Temple and Schur bounds for Fe₄ as a sulfide-bridged cubane

All 4 sites are Fe³⁺ (s = 5/2). H = Σ J Sᵢ·Sⱼ over 6 bonds (model values, cm⁻¹):
J = 450 on 3–4
J = 400 on 1–2, 1–3, 2–4
J = 250 on 1–4
J = 220 on 2–3
Bound E(S), the lowest energy of total spin S, and find the ground state's spin.

Bounds are rounded outwards (lower ones down, upper ones up), and the squared elements w and the terms of Schur's sum are rounded up. Errors and differences come from the printed numbers.

With S(…) summing spins, H is H₀ = 250 S₁·S₄ + 220 S₂·S₃ + 400 S(1,4)·S(2,3) plus V = 50 S₃·S₄. If S(1,4) and S(2,3) have spins a and b, H₀ has Kambe's levels ε = −75 a(a+1) − 90 b(b+1) + 200 S(S+1) − 4112.5. Also 50 S₃·S₄ ≥ −50×(5/2)×(5/2 + 1) = −437.5.

By Weyl, a sector's nth level is at least its nth ε − 437.5; ρ is this bound for n = 2. Its first Kambe state has ⟨H⟩ = η ≥ E, where each bond of V adds J × projection factors × the dot product of the groups it joins. V's squared elements w to other states follow from 6j symbols, and only nonzero ones are listed. Temple gives E ≥ η − Σw/(ρ − η) if η < ρ. The Schur complement gives E ≥ L if L < ρ and Σ w/(ε − 437.5 − L) ≤ η − L.

S = 0, 6 multiplets: (a, b) = (5, 5) at ε = −9062.5, (4, 4) at −7412.5, (3, 3) at −6092.5, (2, 2) at −5102.5, …
  η = −9062.5 + 50×(1/2)×(1/2)×(−30) = −9437.5, and ρ = −7850.
  To (4, 4) at −7412.5: w = 50²×275/144 < 4775
  Temple: E ≥ −9437.5 − 4775/1587.5 ≥ −9440.51.
  Schur: L = −9440.51 works, as 4775/1590.51 ≤ 3.003 ≤ 3.01.

S = 1, 15 multiplets: (a, b) = (5, 5) at ε = −8662.5, (4, 5) at −7912.5, (5, 4) at −7762.5, (4, 4) at −7012.5, …
  η = −8662.5 + 50×(1/2)×(1/2)×(−29) = −9025, and ρ = −8350.
  To (4, 5) at −7912.5: w = 50²×3/8 = 937.5
  To (5, 4) at −7762.5: w = 50²×3/8 = 937.5
  To (4, 4) at −7012.5: w = 50²×11/6 < 4584
  Temple: E ≥ −9025 − 6459/675 ≥ −9034.57.
  Schur: L = −9030.41 works, as 937.5/680.41 + 937.5/830.41 + 4584/1580.41 ≤ 1.378 + 1.129 + 2.901 = 5.408 ≤ 5.41.

Diagonalization certifies −9440.1933 ≤ E(0) ≤ −9440.1932. Errors from that upper end, relative to η − E ≈ −9437.5 + 9440.1932 = 2.6932, with Schur and Ritz keeping the lowest Kambe states exactly:
  Weyl: ≥ −9500 (2221%)
  Temple: ≥ −9440.51 (12%)
  1 state: ≥ −9440.51 (12%), ≤ −9437.5 (100%)
  2 states: ≥ −9440.1940 (0.030%), ≤ −9440.1856 (0.28%)
  3 states: ≥ −9440.1933 (<0.01%), ≤ −9440.1931 (<0.01%)
Second-order perturbation theory, −9437.5 − 4775/1650 ≈ −9440.39, is too low by 7.3% of η − E.

For other spins Weyl gives E(2) ≥ −8300 from (5, 5), E(3) ≥ −7100 from (5, 5), E(4) ≥ −5500 from (5, 5), and no less for the rest. So S = 0 is lowest, by between −9030.41 + 9440.1932 = 409.7832 and −9025 + 9440.1933 = 415.1933 cm⁻¹.